Two-sided Dirac bounds for a muon bound to a hollow Zr nucleus

In the continuum in three dimensions (ħ = c = 1, unit mass), the radial Dirac equations are G′ + κG/r = (1 + E − V)F and F′ − κF/r = (1 − E + V)G, with V = −0.292/2.2 for r < 2.2 and −0.292/r beyond. This models a fixed nucleus with Z = 40, with rounded parameters and no other forces, and mc² is taken as 105.7 MeV. Bound the lowest level above −1 for κ = −3 (3d5/2) and κ = 2 (3d3/2). Errors are relative to the binding energy 1 − E.

Bounds are rounded outwards (lower ones down, upper ones up). Errors come from the printed numbers.

Eliminating F shows that Q = ∫[(G′ + κG/r)²/(1 + E − V) + (1 − E + V)G²] dr vanishes on an eigenfunction. Its denominator is positive for E > −1, as V ≤ 0. Completing the square with any guess y(r) for −F/G gives Q ≥ ∫(1 + y²)(L − E)G² dr, where L = V + (1 − y² + y′ − 2κy/r)/(1 + y²). So E ≥ inf L. Since Q falls as E rises, any G with Q < 0 at a trial energy under 1 puts a level below it (Talman's minimax). Averages are taken in G². From a simple start, and with coefficients from convex optimization, each step adds the term that does best and can be rounded and proved in interval arithmetic, with near ties going to the shorter formula. A few of the others, picked by rank, are compared with it, using unrounded and uncertified optima. The tables give L at a few radii, the lower bound's error, and the time to round and prove it. Errors are measured from the middle of a validated node count's interval.

Take κ = −3 (3d5/2). As V ≥ −0.292/r, E ≥ √(1 − (0.292/3)²) ≥ 0.9952518385 (0.00019%).
1. With y = 0.0487825 − 0.00000002r/(2 + r), y′ + 6y/r = 0.292695/r − 0.00000004(7 + 3r)/(2 + r)² and L ≥ 0.9952518385, tightest at r ≈ 45.
A node count gives 0.9952518475 < E < 0.9952518476.
step | L(10) | L(22) | L(34) | L(50) | L(70) | error | time
1 | 0.9952518396 | 0.9952518386 | 0.9952518385 | 0.9952518385 | 0.9952518385 | 0.00019% | 0.1 s
G = r³ e^(−0.098r) has ⟨V⟩ ≈ −0.00953865785 and ⟨0.098²/(1.99525189 − V)⟩ ≈ 0.00479054696, whose sum is below −0.00474811, so E ≤ 0.99525189 (0.00089%). G = r^2.99 e^(−0.0975r) has ⟨V⟩ ≈ −0.009521730071 and ⟨(0.01/r + 0.0975)²/(1.99525185 − V)⟩ ≈ 0.004773580029, whose sum is below −0.00474815, so E ≤ 0.99525185 (0.000052%). The Schrödinger equation gives about 0.9952631, rest mass included, which these bounds exclude even without the node count.

Take κ = 2 (3d3/2).
1. With y = −2.34/r + 0.046, y′ − 4y/r = 11.7/r² − 0.184/r and L ≥ 0.99507, tightest at r ≈ 33.
2. Adding r/(25 + r²) removes 98% of the error. That gain would be 95% as large with r/(2 + r). With y = −2.31/r + 0.04866 − 0.1737r/(25 + r²), y′ − 4y/r = 11.55/r² − 0.19464/r + 0.8685(15 + r²)/(25 + r²)² and L ≥ 0.995226, tightest at r ≈ 36.
3. Adding r e^(−0.5r) removes 45% of the error. That gain would be 86% as large with r/√(400 + r²). With y = −2.285/r + 0.04875 − 0.2026r/(25 + r²) − 0.01r e^(−0.5r), y′ − 4y/r = 11.425/r² − 0.195/r + 1.013(15 + r²)/(25 + r²)² + 0.005(6 + r)e^(−0.5r) and L ≥ 0.9952274, tightest at r ≈ 19 and 44.
A node count gives 0.9952290991 < E < 0.9952290993.
step | L(10) | L(22) | L(34) | L(49) | L(70) | error | time
1 | 0.99776 | 0.99522 | 0.99508 | 0.99515 | 0.99527 | 3.3% | 60 ms
2 | 0.9952688 | 0.9952287 | 0.9952261 | 0.9952277 | 0.9952332 | 0.065% | 0.3 s
3 | 0.9952705 | 0.9952279 | 0.9952281 | 0.9952277 | 0.9952299 | 0.036% | 0.3 s
G = r³ e^(−0.098r) has ⟨V⟩ ≈ −0.0095386578 and ⟨(5/r − 0.098)²/(1.99522939 − V)⟩ ≈ 0.0047680395, whose sum is below −0.00477061, so E ≤ 0.99522939 (0.0061%). G = r^2.96 e^(−0.0972r) has ⟨V⟩ ≈ −0.00958863800 and ⟨(4.96/r − 0.0972)²/(1.99522911 − V)⟩ ≈ 0.00481774229, whose sum is below −0.00477089, so E ≤ 0.99522911 (0.00023%).

Without the node counts, the best bounds above put E(2) − E(−3) between −0.00259 and −0.00240 MeV, which fixes the sign of this spin–orbit splitting.